Spectral gap of a quantum graph with ten vertices and 17 wires

The wires are AC, AE, BC, CF, EH of length 1; AI, BJ, CD, DE, DF, EG, GI of length 2; AB, DG, EF, GH, HI of length 4. The Hamiltonian is −d²/dx², with ψ continuous and outgoing slopes that add up to zero at each vertex, so λ₁ = 0. Bound the gap λ₂. Does an extra wire raise it or lower it?

Bounds are rounded outwards (lower ones down, upper ones up). Percentages and ratios come from the printed bounds.

Cutting BJ disconnects the graph, so rearrangement compares it only with an interval of the same length 39 (Nicaise): λ₂ ≥ π²/1521 ≥ 0.00648.

From above, take ψ linear on each wire, with A = 1, B = 5, C = 3, D = 1, E = −1, F = 2, G = −3, H = −3, I = −3, J = 7.

wire | ℓ | ∫ψ′² | ∫ψ | ∫ψ²
AB | 4 | 4 | 12 | 124/3
AC | 1 | 4 | 2 | 13/3
AE | 1 | 4 | 0 | 1/3
AI | 2 | 8 | −2 | 14/3
BC | 1 | 4 | 4 | 49/3
BJ | 2 | 2 | 12 | 218/3
CD | 2 | 2 | 4 | 26/3
CF | 1 | 1 | 5/2 | 19/3
DE | 2 | 2 | 0 | 2/3
DF | 2 | 1/2 | 3 | 14/3
DG | 4 | 4 | −4 | 28/3
EF | 4 | 9/4 | 2 | 4
EG | 2 | 2 | −4 | 26/3
EH | 1 | 4 | −2 | 13/3
GH | 4 | 0 | −12 | 36
GI | 2 | 0 | −6 | 18
HI | 4 | 0 | −12 | 36
all | 39 | 175/4 | −1/2 | 829/3

With its mean removed, λ₂ ≤ (175/4)/(829/3 − (−1/2)²/39) = 2275/14369 ≤ 0.1584.

On all such functions, ∫ψ′² − 0.15∫ψ² has the diagonal (2.35, 1.4, 3.25, 1.25, 2.75, 1.4, 0.9, 1.05, 0.85, 0.4) and the off-diagonals −1.025 for ℓ = 1, −0.55 for ℓ = 2 and −0.35 for ℓ = 4. Of its pivots 2.35, 1.35, 1.77, 1.08, 1.60, −0.900, 1.31, 1.13, 0.894, 0.032, one is negative, so these functions' gap exceeds 0.15. The rest of a general ψ vanishes at the vertices, adds its energy without a cross term, and costs at least π²/16. By Cauchy–Schwarz, 1/λ₂ ≤ 1/0.15 + 16/π², so λ₂ ≥ 0.1206. Dividing the wires into equal elements, the same two arguments give:

length | nodes | lower | upper | width/upper | time
1 | 32 | 0.1390 | 0.1411 | 1.5% | 2 ms
1/2 | 71 | 0.13934 | 0.13984 | 0.36% | 4 ms
1/4 | 149 | 0.13940 | 0.13954 | 0.10% | 20 ms
1/8 | 305 | 0.139423 | 0.139455 | 0.023% | 60 ms

On a wire of length ℓ, a solution of energy k² is fixed by its end values, which allows an exact count. The number of levels below k² is Σ⌊kℓ/π⌋ plus the number of negative Gaussian pivots of the vertex matrix with diagonal Σ cot kℓ and off-diagonals −1/sin kℓ.

Here every kℓ is below π, so only the pivots count.

k | pivots, A to J | count
0.3734 | 6.26, 3.55, 4.69, 2.86, 4.18, −2.80, 3.36, 2.82, 2.26, 3.6×10⁻⁵ | 1
0.37341 | 6.26, 3.55, 4.69, 2.86, 4.18, −2.80, 3.35, 2.82, 2.26, −0.00011 | 2

The count alone gives 0.1394275 ≤ λ₂ ≤ 0.1394351, and its lower bound is 22 times the first one.

An extra wire adds both a connection and some length. The same count is repeated for four of the 45 pairs of vertices, starting where the trial ψ differs most.

added | ℓ | trial ψ at its vertices | new λ₂ ≥ | new λ₂ ≤ | change of midpoint
GJ | 1 | −3, 7 | 0.19657 | 0.19658 | +41%
GJ | 3 | −3, 7 | 0.18111 | 0.18112 | +30%
GJ | 8 | −3, 7 | 0.094579 | 0.094581 | −32%
DJ | 1 | 1, 7 | 0.15261 | 0.15262 | +9.5%
DJ | 3 | 1, 7 | 0.13640 | 0.13641 | −2.2%
DJ | 8 | 1, 7 | 0.081145 | 0.081146 | −42%
DG | 1 | 1, −3 | 0.15633 | 0.15634 | +12%
DG | 3 | 1, −3 | 0.14661 | 0.14662 | +5.2%
DG | 8 | 1, −3 | 0.12128 | 0.12129 | −13%
EH | 1 | −1, −3 | 0.14514 | 0.14515 | +4.1%
EH | 3 | −1, −3 | 0.13794 | 0.13795 | −1.1%
EH | 8 | −1, −3 | 0.10966 | 0.10967 | −21%

Among these, the largest rise is 41%, for GJ of length 1, and the largest fall is 42%, for DJ of length 8.